A particle in a wavy disc with the harmonics 1 and 5

A hard wall follows (1.25ρ cos t, ρ sin t), with ρ = 1 + 0.2 cos t + 0.1 cos 5t. Bound the lowest eigenvalue λ of the continuum −∇² inside.

Bounds, including those on the sums u and v, are rounded outwards (lower ones down, upper ones up). Percentages come from the printed bounds.

The area is 1.28125π, so Faber–Krahn gives λ ≥ 4.513. In polar coordinates, these two sums solve −∇²ψ = k²ψ exactly, for k = 2.13 and 2.26:

u = J₀(2.13r) + 0.47 J₁(2.13r) cos θ + 0.37 J₂(2.13r) cos 2θ − 0.32 J₃(2.13r) cos 3θ − 0.42 J₄(2.13r) cos 4θ + 8.6 J₅(2.13r) cos 5θ − 12 J₆(2.13r) cos 6θ
v = J₀(2.26r) + 0.53 J₁(2.26r) cos θ + 0.36 J₂(2.26r) cos 2θ − 0.11 J₃(2.26r) cos 3θ − 0.58 J₄(2.26r) cos 4θ + 7.1 J₅(2.26r) cos 5θ − 9.4 J₆(2.26r) cos 6θ

Along the part of the wall that symmetry doesn't repeat, with each term rounded to four decimals and left out if that gives zero:

t | r, θ | u on the wall | v on the wall
0° | 1.625, 0.0° | −0.3745 + 0.0722 + 0.1714 − 0.1222 − 0.0834 + 0.6624 − 0.2884 = 0.0375 | −0.3976 + 0.0346 + 0.1559 − 0.0447 − 0.1340 + 0.6868 − 0.3044 = −0.0034
15° | 1.505, 12.1° | −0.3219 + 0.1189 + 0.1631 − 0.0887 − 0.0448 + 0.2402 − 0.0581 = 0.0087 | −0.3647 + 0.0924 + 0.1542 − 0.0331 − 0.0730 + 0.2516 − 0.0619 = −0.0345
30° | 1.296, 24.8° | −0.1683 + 0.1804 + 0.1139 − 0.0229 + 0.0068 − 0.1447 + 0.0746 = 0.0398 | −0.2348 + 0.1758 + 0.1130 − 0.0088 + 0.0113 − 0.1541 + 0.0804 = −0.0172
45° | 1.212, 38.7° | −0.0880 + 0.1747 + 0.0371 + 0.0325 + 0.0311 − 0.1882 + 0.0373 = 0.0365 | −0.1595 + 0.1777 + 0.0374 + 0.0126 + 0.0521 − 0.2014 + 0.0404 = −0.0407
60° | 1.228, 54.2° | −0.1043 + 0.1283 − 0.0537 + 0.0727 + 0.0289 + 0.0033 − 0.0534 = 0.0218 | −0.1750 + 0.1295 − 0.0540 + 0.0281 + 0.0482 + 0.0035 − 0.0578 = −0.0775
75° | 1.170, 71.5° | −0.0442 + 0.0745 − 0.1314 + 0.0567 − 0.0084 + 0.1651 − 0.0179 = 0.0944 | −0.1171 + 0.0772 − 0.1333 + 0.0221 − 0.0141 + 0.1771 − 0.0195 = −0.0076
90° | 1.000, 90.0° | 0.1496 − 0.1409 − 0.0179 + 0.0206 = 0.0114 | 0.0773 − 0.1464 − 0.0303 + 0.0226 = −0.0768
105° | 0.868, 108.5° | 0.3121 − 0.0869 − 0.0938 − 0.0279 − 0.0029 − 0.0417 − 0.0033 = 0.0556 | 0.2466 − 0.0975 − 0.0988 − 0.0111 − 0.0050 − 0.0455 − 0.0036 = −0.0149
120° | 0.908, 125.8° | 0.2623 − 0.1596 − 0.0394 − 0.0362 + 0.0101 − 0.0008 − 0.0098 = 0.0266 | 0.1942 − 0.1777 − 0.0413 − 0.0144 + 0.0173 − 0.0009 − 0.0107 = −0.0335
135° | 1.052, 141.3° | 0.0880 − 0.2018 + 0.0327 − 0.0237 + 0.0193 + 0.0995 + 0.0169 = 0.0309 | 0.0144 − 0.2173 + 0.0338 − 0.0093 + 0.0326 + 0.1075 + 0.0185 = −0.0198
150° | 1.089, 155.2° | 0.0448 − 0.2288 + 0.1001 + 0.0158 + 0.0038 + 0.0669 + 0.0286 = 0.0312 | −0.0291 − 0.2436 + 0.1028 + 0.0062 + 0.0065 + 0.0722 + 0.0311 = −0.0539
165° | 0.964, 167.9° | 0.1928 − 0.2632 + 0.1231 + 0.0355 − 0.0104 − 0.0337 − 0.0050 = 0.0391 | 0.1219 − 0.2896 + 0.1284 + 0.0141 − 0.0178 − 0.0366 − 0.0055 = −0.0851
180° | 0.875, 180.0° | 0.3029 − 0.2734 + 0.1189 + 0.0346 − 0.0111 − 0.0435 − 0.0096 = 0.1188 | 0.2369 − 0.3064 + 0.1252 + 0.0138 − 0.0189 − 0.0474 − 0.0106 = −0.0074

A fine grid with a bound on the second derivative proves u ≥ 0.0064 and v ≤ −0.0032 on the whole wall. As v(0) = 1, a nodal domain of v lies inside, so λ ≤ 2.26² = 5.1076. If u were negative somewhere inside, that nodal domain would have the level 2.13², and so by Faber–Krahn an area of at least 1.274π. For r ≤ 0.1, |Jₘ(x)| ≤ (x/2)ᵐ/m! gives u ≥ J₀(0.213) − 0.053 > 0. The remaining area 1.27125π is too small. So u is positive, and by Barta λ ≥ 2.13² = 4.5369. Linear programs for the coefficients, which must leave a margin for the gaps in the grid, give:

highest order | lower | upper | gap/upper | time
0 | 2.19 | 7.83 | 72% | 0.2 s
1 | 3.07 | 6.04 | 49% | 0.4 s
2 | 3.84 | 5.65 | 32% | 0.4 s
4 | 4.05 | 5.42 | 25% | 0.5 s
7 | 4.60 | 5.05 | 8.9% | 0.8 s
11 | 4.71 | 4.94 | 4.7% | 0.9 s
17 | 4.76 | 4.89 | 2.7% | 1.7 s

The best lower bound, 4.76, beats Faber–Krahn by 5.5%.